Five impenetrable particles of unequal masses

Point particles of masses 2, 6, 4, 2 and 3 keep that order in a hard box of length 1. H = −Σ(1/mᵢ)∂ᵢ², and ψ vanishes at every contact, so this is a billiard in a 5-simplex. Bound its ground energy E, in units of π².

Bounds are rounded outwards (lower ones down, upper ones up). Percentages come from the printed bounds.

Equal masses m are free fermions with E = 55/m, and adding mass lowers E, so 55/6 ≤ E ≤ 55/2.

Let s₀, …, s₅ be the gaps. Their product φ is positive, and its local energy Hφ/φ, whose minimum is a lower bound (Barta), is 1/(s₀s₁) + 1/(3s₁s₂) + 1/(2s₂s₃) + 1/(s₃s₄) + 2/(3s₄s₅). Apply AM–GM with the weights (8, 3, 5, 6, 6)/28. The resulting monomial is least at s = (8, 11, 8, 11, 12, 6)/56, so π²E ≥ 8×28³/(6⁶·8¹⁶·11²²·12¹⁸·16⁸·18⁹·20⁵)^(1/28), or E ≥ 11.90.

Dropping the kinetic energy of every (k + 1)-th particle turns it into a wall that may stand anywhere. A block between walls costs e/length², and by Hölder the blocks together cost at least (Σ∛e)³. Unequal blocks are triangles and tetrahedra, certified by finite elements. Their e and all cube roots are rounded down.

k | frozen particles | blocks' masses and e | cost
1 | 1, 3, 5 | (6) 1/6; (2) 1/2 | (0.550 + 0.793)³ ≥ 2.422
1 | 2, 4 | (2) 1/2; (4) 1/4; (3) 1/3 | (0.793 + 0.629 + 0.693)³ ≥ 9.460
2 | 1, 4 | (6, 4) 1.031; (3) 1/3 | (1.010 + 0.693)³ ≥ 4.939
2 | 2, 5 | (2) 1/2; (4, 2) 1.821 | (0.793 + 1.221)³ ≥ 8.169
2 | 3 | (2, 6) 1.555; (2, 3) 2.062 | (1.158 + 1.272)³ ≥ 14.34
3 | 1, 5 | (6, 4, 2) 4.058 | (1.595)³ ≥ 4.057
3 | 2 | (2) 1/2; (4, 2, 3) 4.873 | (0.793 + 1.695)³ ≥ 15.40
3 | 3 | (2, 6) 1.555; (2, 3) 2.062 | (1.158 + 1.272)³ ≥ 14.34
3 | 4 | (2, 6, 4) 4.173; (3) 1/3 | (1.609 + 0.693)³ ≥ 12.19

Each particle moves in k of its k + 1 rows, so E ≥ 2.422 + 9.460 ≥ 11.88, E ≥ (4.939 + 8.169 + 14.34)/2 ≥ 13.72 and E ≥ (4.057 + 15.40 + 14.34 + 12.19)/3 ≥ 15.32. From above, try Πsᵃ, with a power a for each gap.

gap | adjacent Σ1/m | a | Σ(1/m)/(2a − 1) | mean s
s₀ | 1/2 | 5/4 | 1/3 | 3.5/22.5 = 0.156
s₁ | 1/2 + 1/6 = 2/3 | 3/2 | 1/3 | 4/22.5 = 0.178
s₂ | 1/6 + 1/4 = 5/12 | 5/4 | 5/18 | 3.5/22.5 = 0.156
s₃ | 1/4 + 1/2 = 3/4 | 3/2 | 3/8 | 4/22.5 = 0.178
s₄ | 1/2 + 1/3 = 5/6 | 3/2 | 5/12 | 4/22.5 = 0.178
s₅ | 1/3 | 5/4 | 2/9 | 3.5/22.5 = 0.156

With Σ(2a + 1) = 22.5 and the fourth column's sum, Dirichlet's integral gives π²E ≤ 21.5×20.5×(47/24)/4. A polynomial factor improves on it:

degree | terms | E ≤ | excess over 15.40 | time
0 | 1 | 21.87 | 42% | 5 ms
1 | 6 | 21.66 | 41% | 5 ms
2 | 21 | 19.96 | 30% | 6 ms
3 | 56 | 19.70 | 28% | 9 ms

So 15.40 ≤ E ≤ 19.70, where the lower bound is the cost of freezing particle 2, since each row is a bound by itself. The last trial state has the mean gaps (0.157, 0.174, 0.153, 0.185, 0.190, 0.141).